The best order of 6 unequal ions on a ring

6 classical particles move on a circle of radius 1: 2 of kind A (charge q = 1), 2 of kind B (charge q = 3), 1 of kind C (charge q = 4) and 1 of kind D (charge q = 9). A pair at chord distance r adds qq′/r. Find the order in the ground state, and enclose its energy E₀.

Bounds, including the cost of other orders, are rounded outwards (lower ones down, upper ones up), and the closest rival's energy down and its slack up. Percentages come from the printed bounds.

Clusters first. Each pair is best off diametrically opposite, which gives AA 1 × 0.5, AB 4 × 1.5, AC 2 × 2, AD 2 × 4.5, BB 1 × 4.5, BC 2 × 6, BD 2 × 13.5, CD 1 × 18. So E₀ ≥ 81. The sum of a triple's three such pair energies has the minimum (certified as below) AAB 3.954 (×2), AAC 5.032 (×1), AAD 10.305 (×1), ABB 8.437 (×2), ABC 10.611 (×4), ABD 21.231 (×4), ACD 26.573 (×2), BBC 19.019 (×1), BBD 35.587 (×1), BCD 42.503 (×2). Each pair lies in 4 triples, and dividing the total by 4 gives E₀ ≥ 90.06. The 15 clusters of 4, divided by 6, give 97.40. The 6 clusters of 5, divided by 4, give 103.72.

In a fixed cyclic order a pair's angle θ stays between 0 and 2π, and with r = 2 sin(θ/2) its energy has a second derivative of at least (1/8)qq′. Under shifts δ with Σqδ = 0, the pairs' Taylor terms ½ × (1/8)qq′(δ − δ′)² add up to (21/16)Σqδ², as Σq = 21. So trial angles with net torques G (per radian) bound their whole order by E ≥ E_trial − Σ (4/21)G²/q. Take ABCBAD at 0, 44.7, 109.9, 175, 219.8, 289.9 degrees. For each later particle, a row gives the distance, the pair energy and the torque on that particle, each calculated from the angles.
A₁ | 0.761, 3.944634, 4.7971 | 1.637, 2.443043, 0.8569 | 1.998, 1.501429, 0.0328 | 1.881, 0.531752, −0.0962 | 1.149, 7.835748, −5.5849
B₂ | 1.078, 11.136461, 8.7068 | 1.815, 4.959164, 1.1484 | 1.998, 1.501372, 0.0321 | 1.685, 16.024644, −5.1241
C₃ | 1.076, 11.151683, 8.7355 | 1.637, 2.443043, 0.8569 | 2, 18, 0
B₄ | 0.762, 3.936281, 4.7751 | 1.686, 16.015712, 5.1114
A₅ | 1.149, 7.835748, 5.5849
particle | G | slack
A₁ | −0.0057 | 6.2×10⁻⁶
B₂ | 0.0339 | 7.3×10⁻⁵
C₃ | −0.0287 | 3.9×10⁻⁵
B₄ | 0.0302 | 5.8×10⁻⁵
A₅ | −0.017 | 5.5×10⁻⁵
D₆ | −0.0127 | 3.4×10⁻⁶
The rows' pair energies sum to 16.256606 + 33.621641 + 31.594726 + 19.951993 + 7.835748. The minimum for ABCBAD is therefore in [109.26047, 109.26072].

trial for ABCBAD | lower | upper | gap/E₀
equal spacing | 99 | 111 | 11%
equilibrium rounded to 5° | 109.2567 | 109.2612 | 0.0041%
equilibrium rounded to 1° | 109.2567 | 109.2612 | 0.0041%
equilibrium rounded to 0.1° | 109.26047 | 109.26072 | 0.00023%
Measured from the final upper bound, the cluster bounds leave 26%, 18%, 11% and 5.1%.

The closest rival, ABBCAD, taken at 0, 44.5, 103.3, 168.3, 219, 290, has the torques −0.005, 0.018, −0.034, 0.006, −0.003, 0.019, so it can't go below its energy less its slack, 109.2749 − 0.0002 = 109.2747. Certifying all 16 orders (up to rotation and reflection) at their equilibria, in interval arithmetic, took 0.02 s.
rank | order | spacings, each to the nearest degree | E, at least
1 | ABCBAD | 45, 65, 65, 45, 70, 70 | 109.26068
2 | ABBCAD | 45, 59, 65, 51, 71, 70 | 109.2749
3 | ABCABD | 45, 65, 48, 43, 90, 70 | 109.421
4 | ABBDAC | 42, 59, 90, 71, 50, 47 | 109.460
5 | ABACBD | 44, 42, 47, 66, 90, 70 | 109.462
6 | AACBBD | 30, 47, 65, 60, 90, 68 | 109.468
7 | ABCADB | 42, 64, 51, 71, 89, 43 | 109.482
8 | AABCBD | 29, 42, 64, 66, 90, 68 | 109.530
9 | ABBACD | 44, 58, 42, 48, 97, 70 | 109.570
10 | ABDBAC | 43, 90, 90, 43, 47, 47 | 109.590
11 | ABABCD | 44, 42, 42, 65, 98, 70 | 109.638
12 | AABBCD | 29, 42, 58, 66, 98, 68 | 109.660
13 | AABDBC | 28, 41, 89, 90, 66, 46 | 109.779
14 | ABABDC | 42, 42, 42, 89, 97, 48 | 109.794
15 | AABBDC | 27, 41, 59, 90, 97, 46 | 109.920
16 | AABCDB | 27, 40, 65, 98, 89, 41 | 109.977
The first equilibrium's energy is at most 109.26069. So 109.26068 ≤ E₀ ≤ 109.26069, and the ground state is ABCBAD. Any inequivalent order costs at least 0.014 more, about 0.013% of E₀.